Rotating before bounding: five Pauli strings on four qubits

Each site has a spin ½ with Pauli matrices X, Y, Z, and a string is a product of these. Enclose the lowest eigenvalue E₀ of
  (a) H = Z₁ + Y₂X₄ + X₁Y₂Z₃ + Z₁Z₃Z₄ + X₁Y₃Y₄
  (b) H = −2Z₁ + Y₂X₄ − 4X₁Y₂Z₃ − Z₁Z₃Z₄ + 2X₁Y₃Y₄

Bounds, including intermediate ones, are rounded outwards (lower ones down, upper ones up). Percentages come from the rounded numbers as printed.

(a) A sum Σ aP of mutually anticommuting strings squares to Σ a², so it is at least −√(Σ a²). Splitting the terms into such groups,
  Z₁ + X₁Y₂Z₃ ≥ −√(1 + 1) = −√2
  Y₂X₄ + Z₁Z₃Z₄ + X₁Y₃Y₄ ≥ −√(1 + 1 + 1) = −√3
and E₀ ≥ −√2 − √3 ≥ −3.1463.

A unitary U = exp(iθG/2) keeps the spectrum but changes this bound, so G and θ can be chosen to improve it. A string P that anticommutes with G becomes U†PU = cP + i·sPG, where c = cos θ and s = sin θ. G = Y₁Y₂Z₄ with c = 0.6, s = −0.8 sends
  Z₁ → 0.6Z₁ − 0.8X₁Y₂Z₄, Y₂X₄ → 0.6Y₂X₄ − 0.8Y₁Y₄, X₁Y₂Z₃ → 0.6X₁Y₂Z₃ + 0.8Z₁Z₃Z₄, Z₁Z₃Z₄ → 0.6Z₁Z₃Z₄ − 0.8X₁Y₂Z₃
and gives H′ = 0.6Z₁ − 0.8X₁Y₂Z₄ + 0.6Y₂X₄ − 0.8Y₁Y₄ − 0.2X₁Y₂Z₃ + 1.4Z₁Z₃Z₄ + X₁Y₃Y₄.

Grouping again,
  0.6Z₁ − 0.2X₁Y₂Z₃ − 0.8Y₁Y₄ ≥ −1.02
  0.6Y₂X₄ − 0.8X₁Y₂Z₄ + 1.4Z₁Z₃Z₄ + X₁Y₃Y₄ ≥ −1.99
so E₀ ≥ −3.01.

For an upper bound, use the original H and take these blocks side by side (unnormalized, with Z = 1 on ↑):
  2|↑↑↓⟩ + |↑↓↑⟩ + 3|↑↓↓⟩ + 6|↓↑↑⟩ + 2|↓↑↓⟩ − 3|↓↓↑⟩ + (−6 − i)|↓↓↓⟩ on sites 1, 3 and 4, with ⟨Z₁⟩ = −18/25, ⟨X₄⟩ = 33/50, ⟨X₁Z₃⟩ = 1/2, ⟨X₁Y₃Y₄⟩ = −11/25, ⟨Z₁Z₃Z₄⟩ = −14/25
  |↑⟩ − i|↓⟩ on site 2, with ⟨Y₂⟩ = −1
A term's mean is the product of its parts' means in the blocks. This gives ⟨H⟩ = −18/25 + (−1)·(33/50) + (1/2)·(−1) − 14/25 − 11/25 = −2.88.

Hence −3.01 ≤ E₀ ≤ −2.88, a gap of 4.5% of the trial energy's depth below the spectrum's mean (at 0). Numerically (uncertified) E₀ ≈ −2.9093, so the lower bound has 77% of the slack.

(b) Grouping the terms,
  −2Z₁ − 4X₁Y₂Z₃ + 2X₁Y₃Y₄ ≥ −√(4 + 16 + 4) = −2√6
  Y₂X₄ − Z₁Z₃Z₄ ≥ −√(1 + 1) = −√2
and E₀ ≥ −√2 − 2√6 ≥ −6.3132.

G = Y₁Y₂Z₄ with c = 0.96, s = 0.28 sends
  −2Z₁ → −1.92Z₁ − 0.56X₁Y₂Z₄, Y₂X₄ → 0.96Y₂X₄ + 0.28Y₁Y₄, −4X₁Y₂Z₃ → −3.84X₁Y₂Z₃ + 1.12Z₁Z₃Z₄, −Z₁Z₃Z₄ → −0.96Z₁Z₃Z₄ − 0.28X₁Y₂Z₃
and gives H′ = −1.92Z₁ − 0.56X₁Y₂Z₄ + 0.96Y₂X₄ + 0.28Y₁Y₄ − 4.12X₁Y₂Z₃ + 0.16Z₁Z₃Z₄ + 2X₁Y₃Y₄.

Grouping again,
  −1.92Z₁ − 4.12X₁Y₂Z₃ + 0.28Y₁Y₄ + 2X₁Y₃Y₄ ≥ −4.974
  0.96Y₂X₄ − 0.56X₁Y₂Z₄ + 0.16Z₁Z₃Z₄ ≥ −1.123
so E₀ ≥ −6.097.

For an upper bound, use the original H and start from the uniform mixture with X₁Y₂Z₃ = 1, Y₂X₄ = −1. Apply U in turn for
  G = Y₁Y₂Z₃, c₁ = 15/17, s₁ = 8/17
  G = X₁Y₂Y₃Z₄, c₂ = 12/13, s₂ = −5/13
  G = Z₁Y₂Z₃Y₄, c₃ = 40/41, s₃ = −9/41
Only products of the fixed strings have nonzero means in the starting state, so ⟨Z₁⟩ = s₁c₂ = 96/221, ⟨Y₂X₄⟩ = −c₂c₃ = −480/533, ⟨X₁Y₂Z₃⟩ = c₁c₂c₃ = 7200/9061, ⟨Z₁Z₃Z₄⟩ = −c₂s₃ = 108/533, ⟨X₁Y₃Y₄⟩ = s₂ = −5/13. This gives ⟨H⟩ = −2·(96/221) − 480/533 − 4·(7200/9061) − 108/533 + 2·(−5/13) = −4126/697 ≤ −5.9196.

Hence −6.097 ≤ E₀ ≤ −5.9196, a gap of 3.0% of the trial energy's depth below the spectrum's mean (at 0). Numerically E₀ ≈ −5.9831, so the lower bound has 64% of the slack.